Bottom of the lowest band, from local energies, in a tetragonal lattice with space group P4/mcc

A particle in the infinite continuum has H = −∇² + V, where

V = 0.4 C₁ + 0.4 C₂
C₁ = cos x + cos y
C₂ = sin 2x sin y cos z − sin x sin 2y cos z

The coordinates are the phases bᵢ·r of the cell's reciprocal basis, so ∇² = ∂x² + ∂y² + 0.75∂z², with energies in units of ħ²b₁²/2m. Reciprocal vectors G = (h, j, l) have integer entries, and |G|² = h² + j² + 0.75l². Bound the least energy E₀, which is measured from V's mean.

Bounds are rounded outwards (lower ones down, upper ones up). Percentages come from the printed numbers.

Term by term V ≥ −(0.4×2 + 0.4×2) = −1.6, and subdividing the cell proves V ≥ v = −0.801. To improve on E₀ ≥ −0.801, write H = (∇ + ∇S)†·(∇ + ∇S) + ε, with S real and periodic. Here ε = V + ∇²S − |∇S|² is the local energy of exp(−S). The first term is nonnegative and annihilates exp(−S), so min ε ≤ E₀ ≤ max ε (Barta).

Build S from C₁ and C₂. Each symmetrized wave C below has −∇²C = tC, so its coefficient in ∇Cᵢ·∇Cⱼ is that in CᵢCⱼ times (tᵢ + tⱼ − t)/2.

wave | t | size at most
C₁ | 1 | 2
C₂ | 5.75 | 2
C₃ = cos x cos y | 2 | 1
C₄ = cos 2z | 3 | 1
C₅ = cos 2x + cos 2y | 4 | 2
C₆ = cos x cos y cos 2z | 5 | 1
C₇ = cos 2x cos 2z + cos 2y cos 2z | 7 | 2
C₈ = cos 3x cos y + cos x cos 3y | 10 | 2
C₉ = sin 3x sin y cos z − sin x sin 3y cos z | 10.75 | 2
C₁₀ = cos 3x cos y cos 2z + cos x cos 3y cos 2z | 13 | 2
C₁₁ = cos 4x + cos 4y | 16 | 2
C₁₂ = cos 3x cos 3y | 18 | 1
C₁₃ = cos 4x cos 2z + cos 4y cos 2z | 19 | 2
C₁₄ = cos 4x cos 2y + cos 2x cos 4y | 20 | 2
C₁₅ = cos 3x cos 3y cos 2z | 21 | 1
C₁₆ = cos 4x cos 2y cos 2z + cos 2x cos 4y cos 2z | 23 | 2

C₁² = 1 + 2 C₃ + (1/2) C₅, so |∇C₁|² = 1 − (1/2) C₅
C₁C₂ = (1/2) C₉, so ∇C₁·∇C₂ = −C₉
C₂² = 1/4 − (1/4) C₃ + (1/4) C₄ − (1/8) C₅ − (1/4) C₆ − (1/8) C₇ + (1/4) C₈ + (1/4) C₁₀ − (1/8) C₁₁ − (1/4) C₁₂ − (1/8) C₁₃ + (1/8) C₁₄ − (1/4) C₁₅ + (1/8) C₁₆, so |∇C₂|² = 23/16 − (19/16) C₃ + (17/16) C₄ − (15/32) C₅ − (13/16) C₆ − (9/32) C₇ + (3/16) C₈ − (3/16) C₁₀ + (9/32) C₁₁ + (13/16) C₁₂ + (15/32) C₁₃ − (17/32) C₁₄ + (19/16) C₁₅ − (23/32) C₁₆

For S = s₁C₁ + s₂C₂, ε has mean −s₁² − 1.4375 s₂², and its terms include C₁ times 0.4 − s₁ and C₂ times 0.4 − 5.75 s₂.

The coefficients 0.4 and 8/115 would make ∇²S cancel V. Tuned for a term-by-term estimate, S = 0.4 C₁ + 0.069 C₂ gives
ε = −0.1668439375 + 0.00325 C₂ + 0.0056536875 C₃ − 0.0050585625 C₄ + 0.08223171875 C₅ + 0.0038683125 C₆ + 0.00133903125 C₇ − 0.0008926875 C₈ + 0.0552 C₉ + 0.0008926875 C₁₀ − 0.00133903125 C₁₁ − 0.0038683125 C₁₂ − 0.00223171875 C₁₃ + 0.00252928125 C₁₄ − 0.0056536875 C₁₅ + 0.00342196875 C₁₆.
The waves add up to at most 0.3308 in size, so E₀ ≥ −0.498.

Tuned for the true minimum, S = 0.29 C₁ + 0.058 C₂ gives
ε = −0.08893575 + 0.11 C₁ + 0.0665 C₂ + 0.00399475 C₃ − 0.00357425 C₄ + 0.043626875 C₅ + 0.00273325 C₆ + 0.000946125 C₇ − 0.00063075 C₈ + 0.03364 C₉ + 0.00063075 C₁₀ − 0.000946125 C₁₁ − 0.00273325 C₁₂ − 0.001576875 C₁₃ + 0.001787125 C₁₄ − 0.00399475 C₁₅ + 0.002417875 C₁₆.
Subdivision proves −0.249 ≤ ε ≤ 0.23 everywhere.

Since min ε is concave in S, it can be maximized numerically, and then proved by subdivision. The listed waves join S in order of their terms' sizes in the last ε above. The shortfall is measured from the upper end of −0.155770 ≤ E₀ ≤ −0.155769, which Ritz's method and a Schur complement give in 552 fully symmetric functions (the ground state is positive, so it has that symmetry).

waves in S | rounded coefficients of C₁, C₂ | E₀ ≥ | relative shortfall | time
C₁ and C₂ | 0.29, 0.058 | −0.2475 | 59% | 0.3 s
+ C₅, C₉ | 0.35, 0.066 | −0.1890 | 21% | 0.6 s
+ C₃, C₁₅, C₁₆ | 0.37, 0.067 | −0.1813 | 16% | 4.5 s
+ C₄, C₆, C₁₂, C₁₃, C₁₄ | 0.37, 0.067 | −0.1736 | 11% | 0.6 s
+ C₇, C₈, C₁₀, C₁₁ | 0.37, 0.068 | −0.1690 | 8.5% | 0.8 s
+ 16 more from the previous row's ε | 0.38, 0.069 | −0.15631 | 0.35% | 1.7 s

Add one wave to C₁ and C₂ and optimize again, for six of the 14 others. C₄ with a rounded coefficient of −0.0023 gives E₀ ≥ −0.2420 (removing 6.0% of the shortfall), C₅ with 0.012 gives −0.2108 (40%) and C₁₅ with −0.00037 gives −0.2448 (2.9%). C₃, C₉ and C₁₆ each remove little or nothing.

Second-order perturbation theory gives −0.4²×1/1 − 0.4²×(1/4)/5.75 ≈ −0.1670, which is provably too low, by about 7.2% of |E₀|.